Contact forces on a line: energy bounds for AAABBB with masses 2 : 3

Particles on a continuous line, at zero total momentum, have H = Σpᵢ²/2mᵢ − Σgᵢⱼ δ(xᵢ − xⱼ), with ħ = 1, masses m_A = 2 and m_B = 3, and couplings g_AA = 2, g_AB = 3 and g_BB = 3. Like particles are bosons. Bound the bottom E of the spectrum of AAABBB, and test its stability.

Bounds given as decimals are rounded outwards (lower ones down, upper ones up), and decimal values of ε down. Percentages come from the printed numbers.

Pairs. If the kinetic energy is shared out as Σaᵢⱼpᵢⱼ², with pᵢⱼ conjugate to xᵢ − xⱼ, each attractive pair contributes at least −g²/4a. With μ the reduced mass, the naive a = 1/(10μ) drops the pairs' overall motion, and Hall and Post's a = (mᵢ + mⱼ)/(2μΣm) does not. Their optimized version also mixes spectators' momenta into each pᵢⱼ (particles are numbered alphabetically). Percentages are gaps to the best upper bound, relative to its size.
The attractive pairs AA, AB and BB get a = (1/10, 1/12, 1/15) and E ≥ 3 × (−10) + 9 × (−27) + 3 × (−135/4) = −1497/4 (120%), or a = (2/15, 5/36, 2/15) and E ≥ 3 × (−15/2) + 9 × (−81/5) + 3 × (−135/8) = −8757/40 (29%). With p₁₂ = (p₁ − p₂)/2, p₁₄ = (p₁ − p₄)/2 − (2/17)(p₂ + p₃) − (7/68)(p₅ + p₆) and p₄₅ = (p₄ − p₅)/2, the shares can be a = (0.10835, 0.14743, 0.12924), rounded down, and E ≥ −217.3 (28%).

Orderings. Cut space into the orderings of the particles, and split each contact's g into shares y and y′ for the two orderings that meet there. In one ordering, give the particles numbers u that step up by y from left to right. Completing the squares |∂ᵢΨ + 2mᵢuᵢΨ|², with Σmu shifted to 0, absorbs those shares and leaves the energy ε = −2[Σmu² − (Σmu)²/Σm], so E ≥ min ε. One choice is y = g/2. Another is Barta's, 2mᵢuᵢ = −∂ᵢ ln ψ for ψ = exp(−Σκᵢⱼ|xᵢ − xⱼ|) with κ = μg, and then ε is ψ's local energy. Mirror images are counted together.
Here κ = 2 (AA), 18/5 (AB) and 9/2 (BB).
ordering | ε for y = g/2 | 2mu from ψ | its ε
AAABBB | −751/5 | −74/5, −54/5, −34/5, 9/5, 54/5, 99/5 | −904/5
AABABB | −533/3 | −74/5, −54/5, −27/5, 2/5, 54/5, 99/5 | −868/5
AABBAB | −2563/15 | −74/5, −54/5, −27/5, 18/5, 38/5, 99/5 | −4268/25
AABBBA | −2317/15 | −74/5, −54/5, −27/5, 18/5, 63/5, 74/5 | −4304/25
ABAABB | −2563/15 | −74/5, −63/5, −18/5, 2/5, 54/5, 99/5 | −4232/25
ABABAB | −981/5 | −74/5, −63/5, −18/5, 18/5, 38/5, 99/5 | −832/5
ABABBA | −894/5 | −74/5, −63/5, −18/5, 18/5, 63/5, 74/5 | −4196/25
ABBAAB | −2512/15 | −74/5, −63/5, −18/5, 18/5, 38/5, 99/5 | −832/5
BAAABB | −799/5 | −99/5, −38/5, −18/5, 2/5, 54/5, 99/5 | −4196/25
BAABAB | −2767/15 | −99/5, −38/5, −18/5, 18/5, 38/5, 99/5 | −4124/25
Halving is limited by ABABAB, where u = (0, 3/2, 3, 9/2, 6, 15/2) and E ≥ −2[1305/4 − (117/2)²/15] = −981/5 (15%). Barta's choice is limited by AAABBB, and gives E ≥ −904/5 (6.3%).

Best shares. Maximizing min ε, with y + y′ ≥ g at each contact, is a convex problem, whose solution is rounded here. The last column compares its multipliers with the orderings' probabilities in the best one-term trial state shown below, each rounded so that they add up to 1.
ordering | y | ε | probability
AAABBB | 1, 1, 1.833, 1.5, 1.5 | −170.2 | 0.098 / 0.091
AABABB | 1, 1.66, 1.167, 1.591, 1.5 | −170.3 | 0.098 / 0.096
AABBAB | 1, 1.699, 1.5, 1.409, 1.365 | −170.3 | 0.108 / 0.107
AABBBA | 1, 1.741, 1.5, 1.5, 1.635 | −170.2 | 0.144 / 0.143
ABAABB | 1.505, 1.34, 1, 1.634, 1.5 | −170.2 | 0.089 / 0.089
ABABAB | 1.533, 1.301, 1.446, 1.366, 1.397 | −170.2 | 0.098 / 0.100
ABABBA | 1.566, 1.259, 1.5, 1.5, 1.603 | −170.2 | 0.132 / 0.133
ABBAAB | 1.569, 1.5, 1.554, 1, 1.434 | −170.3 | 0.097 / 0.100
BAAABB | 1.495, 1, 1, 1.676, 1.5 | −170.2 | 0.065 / 0.067
BAABAB | 1.467, 1, 1.5, 1.324, 1.431 | −170.3 | 0.071 / 0.074
So E ≥ −170.3, and with six decimals in y, E ≥ −170.189 (0.019%, 0.1 s).

Upper bounds. The state exp(−Σ c × gap between neighbours) is continuous if each rate c depends only on the two groups that the gap separates, and an ordering then has weight Π1/c, as does its mirror image.
Barta's ψ has c = 74/5 (A|AABBB), 99/5 (B|AAABB), 128/5 (AA|ABBB), 137/5 (AB|AABB), 153/5 (BB|AAAB), 162/5 (AAA|BBB) and 31 (AAB|ABB), and the weighted mean of its ε gives E ≤ −170.1. A sum of six such terms gives −170.157 (0.2 s).

Result. The same method bounds the fragments, whose energies are the break-up thresholds. For the whole cluster, −170.189 ≤ E ≤ −170.157. The thresholds obey E(AABBB) ≥ −107.757, E(AAABB) ≥ −87.329, E(ABBB) + E(AA) ≥ −62.679 and E(AABB) + E(AB) ≥ −54.979, and the rest are no lower than the last, so AAABBB is stable by at least 62.